Spin conditions in density-matrix bounds: MgSi⁺, (5e, 8o)

The bond length is set to 2.47 Å. H is the Coulomb Hamiltonian of 5 electrons in the 8 natural orbitals of a CASSCF/cc-pVTZ solution, averaged equally over ⁴A₂ and ²B₂, with 10 inner orbitals (6 a₁, 2 b₁, 2 b₂) kept full. This finite model is defined by its integrals in double precision, and its lower bounds say nothing about the continuum.

Orbitals (C2v labels; main atomic weights; outer means beyond the valence shells):
1 (a₁): σ; Si 3s 81%, Mg 3s 13%
2 (a₁): σ; Si 3p 45%, Mg 3s 37%
3 (b₂), 4 (b₁): Si 3pπ
5 (a₁): σ*; Si 3p 46%, Mg 3s 45%
6 (b₁), 7 (b₂): partly outer π
8 (a₁): outer Si d

The determinant Φ with occupations |21110000⟩ and unpaired spins up lies at −488.2318 hartree. E is H's lowest quartet eigenvalue, in millihartree (mEh) from there, and −E will be called the correlation energy. How much does each way of imposing the spin tighten the lower bound, and can the bounds order the quartet and the doublet of this H?

Energy bounds are rounded outwards (lower ones down, upper ones up). The gaps and percentages that follow come from the printed numbers.

⟨H⟩ is linear in the one- and two-electron density matrices (the moments), so its minimum under conditions that every state obeys is a lower bound, here certified in interval arithmetic. The minimizing moments are called the optimum. With annihilators a, occupations n = a†a and their total N, ⟨B†B⟩ ≥ 0 for any linear combination B of monomials aa (D), a†a† (Q) or a†a (G). For aaa (T1) or a†aa (T2), the three-electron terms cancel in ⟨B†B + BB†⟩ ≥ 0. T2′ is ⟨B†B + CC†⟩ ≥ 0, where C is of type a†aa and B adds single annihilators to it.

Full CI (144 ⁴A₂ functions) gives a state Ψ with the leading weights |21110000⟩ 0.931, |12100100⟩ 0.0095, |11111000⟩ 0.0085, |12010010⟩ 0.0073, |11110001⟩ 0.0063, |10120100⟩ 0.0054 and occupations 1.932, 0.998, 0.989, 0.988, 0.034, 0.025, 0.022, 0.013. Ψ proves E ≤ −48.461 and is numerically exact, so a lower bound's gap to that is its own slack. The lowest doublet (²B₂, led by |22100000⟩ 0.883, |20102000⟩ 0.040) is at most −78.351 and the lowest sextet (⁶A₂, led by |11111000⟩ 0.982, |11010011⟩ 0.0031) is at most 148.5.

With only ⟨X(N − 5)⟩ = 0, for X = 1 or a†a, every spin is admitted, so the doublet caps the bound at −78.351. ⟨X(S_z − 3/2)⟩ = 0 admits every S ≥ 3/2. ⟨S²⟩ = 15/4 on spin-averaged moments admits mixtures, such as 5/8 doublet and 3/8 sextet (5/8×3/4 + 3/8×35/4 = 15/4). Those trial states give 5/8×(−78.351) + 3/8×148.5 ≈ 6.7, which is above E, so this mixture does no harm. One can also fix ⟨S²⟩ together with any S_z of the quartet. In the top component, S_z = 3/2, which is Ψ's and has 4 ↑ and 1 ↓ electrons, ⟨S₋S₊⟩ = 15/4 − 3/2×5/2 = 0, so ⟨XS₊⟩ = 0 as well.

Lower bounds on E, with gaps over the correlation energy (– was not run):
imposed | moments | DQG | DQG+T1 | DQG+T1+T2′ | seconds | ⟨S²⟩ at DQG
no spin | 352 | −105.4 (117%) | −101.8 (110%) | −81.5 (68%) | 0.09/0.2/1.2 | 0.92
S², averaged | 352 | −68.6 (42%) | −62.75 (29%) | −52.02 (7.3%) | 0.08/0.2/1.2 | 3.75
S_z = 3/2 alone | 876 | −51.10 (5.4%) | −49.847 (2.9%) | – | 0.5/0.9 | 3.76
S², S_z = 1/2 | 876 | −65.64 (35%) | −61.05 (26%) | – | 0.4/0.8 | 3.75
S², S_z = 3/2, S₊ | 876 | −51.00 (5.2%) | −49.811 (2.8%) | −48.485 (0.050%) | 0.5/0.9/6.5 | 3.75

The top component closes 87% of the averaged DQG gap. In a true quartet, the projection theorem gives that component's n↑, n↓ = n/2 ± 2/5 ⟨s·S⟩ for an orbital with occupation n and spin s. At the DQG optima (uncertified):
orbital | n↑, n↓ in Ψ | top component | averaged n | averaged ⟨s·S⟩ | implied n↑, n↓
1 | 0.988, 0.944 | 0.987, 0.937 | 1.879 | 0.033 | 0.953, 0.926
2 | 0.971, 0.027 | 0.970, 0.030 | 1.021 | 1.174 | 0.980, 0.041
3 | 0.980, 0.009 | 0.978, 0.010 | 0.962 | 1.211 | 0.965, −0.003
4 | 0.983, 0.006 | 0.974, 0.007 | 0.946 | 1.202 | 0.954, −0.008
5 | 0.026, 0.009 | 0.034, 0.009 | 0.125 | 0.126 | 0.113, 0.012
6 | 0.023, 0.002 | 0.024, 0.002 | 0.029 | 0.008 | 0.018, 0.011
7 | 0.020, 0.002 | 0.021, 0.002 | 0.022 | −0.002 | 0.010, 0.012
8 | 0.010, 0.003 | 0.013, 0.003 | 0.017 | −0.002 | 0.008, 0.009
No quartet has n₃↓ = −0.003 or n₄↓ = −0.008.

With S_z = 3/2 alone, the DQG optimum breaks ⟨XS₊⟩ = 0 for X = a†₄↓a₄↑.
term of XS₊ | Ψ | that optimum
a†₁↑a†₄↓a₄↑a₁↓ | 0.000 | 0.001
a†₂↑a†₄↓a₄↑a₂↓ | −0.002 | −0.001
a†₃↑a†₄↓a₄↑a₃↓ | 0.001 | 0.002
n₄↓ − n₄↑n₄↓ | 0.000 | 0.002
a†₄↓a†₅↑a₅↓a₄↑ | 0.000 | 0.001
a†₄↓a†₆↑a₆↓a₄↑ | 0.000 | 0.000
a†₄↓a†₇↑a₇↓a₄↑ | 0.000 | 0.000
a†₄↓a†₈↑a₈↓a₄↑ | 0.000 | 0.000
sum | −0.001 (0 before rounding) | 0.005

Even in the top component, the DQG optimum violates T1, for example on orbitals 1 [σ], 4 [Si 3pπ] and 6 [partly outer π]. For B = a₆↑a₄↑a₁↓ (braces are anticommutators), {B†, B} = n₁↓n₄↑n₆↑ + (1−n₁↓)(1−n₄↑)(1−n₆↑) = 1 − n₁↓ − n₄↑ − n₆↑ + n₁↓n₄↑ + n₁↓n₆↑ + n₄↑n₆↑ has the mean 0.001 in Ψ, but −0.003 in that optimum. Alone, this inequality gives E ≥ −50.96, closing 1.6% of the gap.

There too, the DQG optimum violates T2, for example on orbitals 4 [Si 3pπ] and 6 [partly outer π]. For B = a†₄↓a₆↑a₄↑, {B†, B} = n₄↑(1−n₄↓)n₆↑ + (1−n₄↑)n₄↓(1−n₆↑) = n₄↓ − n₄↑n₄↓ + n₄↑n₆↑ − n₄↓n₆↑ has the mean 0.001 in Ψ, but −0.003 in that optimum. Alone, this inequality gives E ≥ −50.81, closing 7.5% of the gap.

With averaged moments, the DQG optimum violates T1, for example on orbitals 1 [σ] and 3 [Si 3pπ]. For B = a₃↓a₃↑a₁↑, {B†, B} = n₁↑n₃↑n₃↓ + (1−n₁↑)(1−n₃↑)(1−n₃↓) = 1 − n₁↑ − n₃↑ − n₃↓ + n₁↑n₃↑ + n₁↑n₃↓ + n₃↑n₃↓ has the mean 0.007 in the averaged Ψ, but −0.007 in that optimum.

The doublet is bounded with averaged moments and ⟨S²⟩ = 3/4. With the top component's bounds and the two trial energies, that encloses its height above the quartet.
conditions | doublet ≥ | at least | at most
DQG | −104.9 | −104.9 − (−48.461) = −56.439 | −78.351 − (−51.00) = −27.351
DQG+T1 | −101.3 | −101.3 − (−48.461) = −52.839 | −78.351 − (−49.811) = −28.540
DQG+T1+T2′ | −80.37 | −80.37 − (−48.461) = −31.909 | −78.351 − (−48.485) = −29.866
DQG proves that the doublet is the lower of the two in these orbitals, and the last rung pins the splitting to a width of 2.043, or 6.8% of the trial energies' difference.